Weighted cluster bounds for the Kondo lattice model on the anisotropic triangular lattice at n = 1

Spin-½ electrons move on an infinite two-dimensional lattice. Each site i also has a localized spin ½, labelled i′. The bond vectors, in the lattice basis, are of two types:
  α (sides): (1,0), (0,1), with t = 1
  β (one diagonal): (1,1), with t = 0.7
Each site has six bonds.

  H = −Σ_bonds t T_ij + Σ_sites J_K S_i·S_i′,

with T_ij = Σ_σ (c†_iσ c_jσ + h.c.), n_i = n_i↑ + n_i↓ and S_i the spin at i. Here J_K = 6. There is n = 1 electron per site, and e is the ground-state energy per site. How well do clusters of 2 to 5 sites, and stars, bound e from below?

Bounds are rounded outwards (lower ones down, upper ones up), and levels are rounded down unless marked “about”. Unless stated otherwise, gaps and percentages come from the printed numbers.

Single bonds. Sharing each site's terms equally among its bonds writes H as a sum of two-site operators h.
  α, 2 per cell: h = −T_12 + (S_1·S_1′ + S_2·S_2′). With N = 0 to 4 electrons the lowest levels are 0, −0.25 − 0.5√7 ≥ −1.5729, −2.3074, −0.25 − 0.5√7 ≥ −1.5729 and 0.
  β, 1 per cell: h = −0.7 T_12 + (S_1·S_1′ + S_2·S_2′). The levels are 0, −0.25 − 0.1√109 ≥ −1.2941, −1.8859, −0.25 − 0.1√109 ≥ −1.2941 and 0.
The minima add, so e ≥ 2 × (−2.3074) − 1.8859 = −6.5007.

Stars. Give each site its own terms and half of each of its bonds. Its neighbours then enter through a single orbital 2, with hopping ½√(Σt²).
  Σt² = 4 × 1² + 2 × 0.7², so h = −√1.245 T_12 + 6 S_1·S_1′, with lowest levels 0, −2.25 − 1.45√3 ≥ −4.7615, −4.7963, −2.25 − 1.45√3 ≥ −4.7615 and 0 for N = 0 to 4.
So e ≥ −4.7963.

Upper bounds come from trial states. Uncorrelated sites, filled at random so as to minimize just the on-site terms, have energy −4.5. A Fermi sea among frozen local spins (hardly any net spin) gives e ≤ −2.3625. Separate strips holding 11/15 of the bonds, in matrix-product states of bond dimension 120, give e ≤ −4.7098. A gap is the distance from a lower bound to −4.7098, relative to the energy −4.5 + 4.7098 = 0.2098 gained over the uncorrelated sites.

Anderson's clusters. Averaging a ground state over the lattice's symmetries keeps its energy and gives equivalent terms equal means. So if a cluster operator h has the same total coefficient, for each type of term, as one cell of H − μ Σ n_i, then e − μ = ⟨h⟩, which is at least the lowest level λ of h over all sectors of particle number and Sᶻ. Each bound has its own best μ, and a cluster's means refer to a mixture of the lowest states of h with the right density. The table gives the lower bound on e when each total is shared equally, and when the shares are optimized. Sites are named by position, so 10 is the site at (1,0).
row | sites | shape | bonds | largest sector | equal weights | optimized | gap | seconds
(a) | 00 01 11 | triangle | 2α 1β | 56 | −5.3627 | −5.3343 | 298% | <0.1
(b) | 00 01 10 11 | two triangles | 4α 1β | 346 | −5.1676 | −5.0678 | 171% | 0.2
(c) | 00 01 02 11 12 | three triangles | 5α 2β | 2252 | −5.0794 | −4.9258 | 103% | 6
Optimized, (b) with 4 sites beats every equal-weight row. No row reaches the star bound.

Number the sites as listed, from 1. Row (a) has bonds α 12 23, β 13. Its optimized weights, at μ = 0, round to
  h = −2(T_12 + T_23)/2 − 0.7 T_13 + 2.98(S_1·S_1′ + S_3·S_3′)/2 + 3.02 S_2·S_2′ − 0.08(n_1 + n_3)/2 + 0.08 n_2.
With 0, 1, 2, … electrons the lowest levels are about 0.00, −3.13, −4.64, −5.334, −4.52, −2.93, 0.00. The proved minimum gives e ≥ −5.3343.

Row (b) has bonds α 12 13 24 34, β 14. In its certificate, at μ = 0, h is the sum over rows of the coefficient times the average of the operators.
operators | equal share | mean at equal shares (uncertified) | optimized coefficient, rounded
S_i·S_i′, total 6:
  S_1·S_1′, S_4·S_4′ | 1/2 | −0.61 | 5.84
  S_2·S_2′, S_3·S_3′ | 1/2 | −0.68 | 0.16
n_i, total 0:
  n_1, n_4 | 1/2 | 0.99 | 0.1
  n_2, n_3 | 1/2 | 1.01 | −0.1
The terms that leave no choice add −2(T_12 + T_13 + T_24 + T_34)/4 − 0.7 T_14.
The levels are about 0.00, −2.90, −4.85, −4.97, −5.068, −5.059, −4.97, −2.74, 0.00. The proved minimum gives e ≥ −5.0678. Equal weights let ⟨S_1·S_1′⟩ exceed ⟨S_2·S_2′⟩ by 0.07, and the optimum brings both to about −0.65.

Reweighting (b) gains 0.0998, or 22% of its gap at equal weights. By the unrounded bounds of separate runs, reweighting only S_i·S_i′ gives 99% of that gain and only n_i gives 1%.

The gap 0.3580 of (b) splits among the terms of H by the difference of their uncertified means:
term | coefficient per site | mean in the bound | in the best trial state | part of the gap
T_ij on α bonds | −2 | 0.4585 | 0.1769 | 0.563
T_ij on β bonds | −0.7 | 0.3181 | 0.0909 | 0.159
S_i·S_i′ | 6 | −0.6547 | −0.7154 | −0.364

Result: −4.7963 ≤ e ≤ −4.7098, a gap of 41%. The lower bound comes from the stars, as worked above.